Moment hierarchy for the mixed-spin (2, 1/2) Heisenberg model on a bond-depleted checkerboard lattice, J = (0.2, −0.2, −1, −0.6)

Spins 2 (A sites) and 1/2 (B sites) sit on an infinite checkerboard lattice with 1/3 of its bonds removed. Its 2D cell has eight sites (A1 to A4, B1 to B4), and B4(0,1) is B4 shifted by (0,1) cells. Each cell's 16 bonds form four symmetry classes:
class 1, J₁ = 0.2: A1–A2, A1–A3, A2–A4, A3–A4 (making squares)
class 2, J₂ = −0.2: A1–B1, A2–B3, A3–B4, A4–B2 (making dimers)
class 3, J₃ = −1: A1–B4, A2–B1, A3–B2, A4–B3 (making dimers)
class 4, J₄ = −0.6: A1–B4(0,1), A2–B1(1,0), A3–B2(−1,0), A4–B3(0,−1) (making dimers)
H = Σ J Sᵢ·Sⱼ counts each bond once, with ħ = 1. Bound the ground-state energy per site, e.

Bounds and proved ranges are rounded outwards (lower ends down, upper ends up), and a tiny safety margin can shift even round values. Gaps and percentages come from the printed numbers.

Let c₁, c₂, c₃, c₄ be the means of ⟨S·S⟩ over each class. Then e = 0.1 c₁ − 0.1 c₂ − 0.5 c₃ − 0.3 c₄. Squares give a first bound. Their four-spin terms cancel by S×S = iS, and an unbonded pair is given its extreme S·S.
Let S be A1's spin, and L₁ the sum over A2, A3, L₂ the spin of B1, L₃ the spin of B4 and L₄ the spin of B4(0,1). For U = 2.51 S + 0.77 L₁ + 0.38 L₂ − 2L₄ + iS×(−0.39 L₁ − 0.19 L₂ + L₄) and V = −5.02 + S·(−0.39 L₁ − 0.19 L₂ + L₄),
  0 ≤ U†·U + V² = 63.001 + 8.9861 S·L₁ + 4.5885 S·L₂ − 30.1 S·L₄ + 1.5055 L₁² + 1.4744 L₁·L₂ − 7.76 L₁·L₄ + 0.361 L₂² − 3.8 L₂·L₄ + 10L₄².
On average S·L₁ = 2c₁, S·L₂ = c₂, S·L₄ = c₄, L₁² ≤ 20, L₁·L₂ ≤ 1 + c₃, L₁·L₄ ≥ −3, L₂² = 0.75, L₂·L₄ ≥ −0.75 and L₄² = 0.75, so 17.9722 c₁ + 4.5885 c₂ + 1.4744 c₃ − 30.1 c₄ ≥ −128.48615.
Let S be B1's spin, and L₂ the spin of A1, L₃ the spin of A2 and L₄ the spin of A2(−1,0). For U = 1.7 S − 0.14 L₂ − 0.5 L₃ − 0.08 L₄ + iS×(0.28 L₂ + L₃ + 0.16 L₄) and V = −0.85 + S·(0.28 L₂ + L₃ + 0.16 L₄),
  0 ≤ U†·U + V² = 2.89 − 2.0608 S·L₂ − 8.8 S·L₃ − 1.1392 S·L₄ + 0.0784 L₂² + 0.56 L₂·L₃ + 0.0896 L₂·L₄ + L₃² + 0.32 L₃·L₄ + 0.0256 L₄².
On average S·L₂ = c₂, S·L₃ = c₃, S·L₄ = c₄, L₂² = 6, L₂·L₃ = c₁, L₂·L₄ ≤ 4, L₃² = 6, L₃·L₄ ≤ 4 and L₄² = 6, so 0.56 c₁ − 2.0608 c₂ − 8.8 c₃ − 1.1392 c₄ ≥ −11.1524.
Multiplying by 0.003789 and 0.05696 and adding gives e ≥ −1.12208 + R, with the remainder R = 0.000006 c₁ − 0.000003 c₂ − 0.00434 c₃ − 0.12107 c₄ (rounded away from zero). Since c₁ ≥ −6, c₂ ≤ 1, c₃ ≤ 1 and c₄ ≤ 1, R ≥ −0.12545. So e ≥ −1.2476.

Any state bounds e from above. These repeat a unit along the given cell vectors, perhaps with commuting or disjoint gates on top, so that interval arithmetic can evaluate them on the infinite lattice.
optimized unit | repeated by | e ≤
eight unentangled spins | (1,0) (0,1) | −1.1 + 10⁻⁶
eight spins with 16 commuting gates exp(−iθSᶻSᶻ), one a bond, in local axes | (1,0) (0,1) | −1.1283
one 8-site cluster | (1,0) (0,1) | −1.1333
one 8-site cluster joined by four 2-site gates | (1,0) (0,1) | −1.1362

The matrix ⟨P†Q⟩ over any list of operators is positive semidefinite in every state. A ground state averaged over symmetries keeps its energy, so entries can be equated under translations and 4 point operations, and many vanish or coincide by spin symmetries and time reversal. Optimizing over the remaining entries, or moments, is a semidefinite program, whose dual certificate is verified in interval arithmetic. Lists are centred on A1 and B1, with 1 included, and reach is the sum of an operator's sites' distances from the centre, in bonds. For example, with A1, A2, B1 as sites 0 to 2, the matrix's real part, summed over components, includes
P \ Q | S₀ | S₁ | S₂ | iS₀×S₁ | iS₀×S₂
S₀ | 6 | c₁ | c₂ | −c₁ | −c₂
S₁ | c₁ | 6 | c₃ | c₁ | 0
S₂ | c₂ | c₃ | 3/4 | 0 | c₂
iS₀×S₁ | −c₁ | c₁ | 0 | 36 − c₁ − ⟨(S₀·S₁)²⟩ | 6c₃ − Re⟨(S₀·S₁)(S₀·S₂)⟩
iS₀×S₂ | −c₂ | 0 | c₂ | 6c₃ − Re⟨(S₀·S₁)(S₀·S₂)⟩ | 3 − (1/2)c₂

rung | operators added (how many at each centre) | moments | e ≥ | relative gap to −1.1362 | uncertified c₁, c₂, c₃, c₄ | seconds
1 | Sᵢ to reach 1 (6+4) | 14 | −2.0850 | 84% | −6.00, −2.12, 2.12, 2.12 | <0.1
2 | Sᵢ to reach 2 (15+14) | 63 | −2.0850 | 84% | −6.00, −2.12, 2.12, 2.12 | <0.1
3 | Sᵢ·Sⱼ on bonds to reach 4 (20+19) | 203 | −1.2299 | 8.2% | −5.74, −1.28, 0.97, 1.00 | <0.1
4 | Sᵢ×Sⱼ on bonds to reach 4 (20+19) | 460 | −1.1592 | 2.0% | −4.73, −1.00, 0.98, 0.99 | 0.2
5 | rank-2 SᵢSⱼ on bonds to reach 4 (20+19) | 460 | −1.1591 | 2.0% | −4.73, −1.00, 0.98, 0.99 | 0.2
6 | products of spins two steps apart to reach 2 (51+36) | 1237 | −1.1533 | 1.5% | −4.67, −0.99, 0.98, 0.99 | 1
7 | three-spin products to reach 2 (40+12) | 1304 | −1.1514 | 1.3% | −4.66, −1.00, 0.98, 0.99 | 2
8 | Sᵢ to reach 4 (59+58); Sᵢ·Sⱼ on bonds to reach 5 (41+37); Sᵢ×Sⱼ on bonds to reach 6 (53+42); rank-2 SᵢSⱼ on bonds to reach 5 (41+37) | 4491 | −1.1437 | 0.66% | −4.59, −0.96, 0.97, 0.98 | 26
Rank 2 is the symmetric traceless part of the tensor product, and pairs two steps apart get all three products. Three-spin products live on connected triples, as Sᵢ(Sⱼ·Sₖ) and Sᵢ·(Sⱼ×Sₖ). The levels of a two-arm star require 2c₁ ≥ −10, but rungs 1, 2 and 3 have −12.00, −12.00 and −11.48. Rung 4 has −9.46.

Starting from rung 7's −1.1514, each group of operators is either dropped or extended by one shell, and the extensions' gains were used to choose rung 8:
operators | e ≥ if dropped | next reach (how many) | moments | e ≥ if extended
Sᵢ | −1.1548 | 3 (34+29) | 1728 | −1.1468
Sᵢ·Sⱼ on bonds | −1.1516 | 5 (41+37) | 1783 | −1.1513
Sᵢ×Sⱼ on bonds | −1.1531 | 5 (41+37) | 2262 | −1.1475
rank-2 SᵢSⱼ on bonds | −1.1514 | 5 (41+37) | 2741 | −1.1514
products of spins two steps apart | −1.1527 | 3 (81+54) | 1780 | −1.1512
three-spin products | −1.1533 | 3 (80+52) | 1898 | −1.1509
Dropping Sᵢ costs most, 0.0034 or 22% of that rung's gap. Of the extensions that were run, that of Sᵢ gains most, 0.0046 or 30% of that rung's gap. Adding Sᵢ·Sⱼ on bonds gained 0.8551 at first, but only 0.0002 of that is lost by dropping them now.

Rung 8 raises the −1.2476 worked out above to −1.1437, with a separate certificate that isn't printed. So −1.1437 ≤ e ≤ −1.1362, which is 0.0362 to 0.0437 below the unentangled state's −1.1. Minimizing and maximizing a mean under rung 7 and e ≤ −1.1362 bounds it too.
symmetry-averaged mean | rung 8, uncertified | best trial state | proved range
c₁ | −4.592 | −4.531 | −4.799 to −4.373
c₂ | −0.963 | −0.959 | −1.170 to −0.777
c₃ | 0.972 | 0.972 | not run
c₄ | 0.982 | 0.977 | ≥ 0.914
S·S on A1–B2(−1,0) (2 steps) | −1.044 | not run | −1.248 to −0.844
S·S on A1–A4 (2 steps) | 3.981 | not run | ≥ 3.492
S·S on A1–A4(−1,0) (3 steps) | 3.701 | not run | ≥ 1.783
S·S on A1–B3(−1,0) (3 steps) | 0.963 | not run | not run
S·S on A1–B3(−1,−1) (4 steps) | 0.962 | not run | not run

At other values of J₁, rung 7 and a state with commuting gates, its repeating unit and angles chosen afresh for each row, give these bounds, beside the rung's uncertified means:
J₁ | e ≥ | e ≤ | relative gap | c₁ | c₂ | c₃ | c₄ | S·S on A1–B2(−1,0)
−0.4 | −1.7001 | −1.6999 | 0.012% | 4.00 | 1.00 | 1.00 | 1.00 | 1.00
−0.2 | −1.3001 | −1.2999 | 0.015% | 4.00 | 1.00 | 1.00 | 1.00 | 1.00
0 | −0.9001 | −0.8999 | 0.022% | 4.00 | 1.00 | 1.00 | 1.00 | 1.00
0.4 | −1.6215 | −1.5733 | 3.1% | −4.73 | −1.00 | 0.97 | 0.97 | −1.06
0.6 | −2.0971 | −2.0226 | 3.7% | −4.77 | −0.99 | 0.95 | 0.96 | −1.04
1 | −3.0569 | −2.9250 | 4.5% | −4.82 | −0.98 | 0.93 | 0.93 | −1.00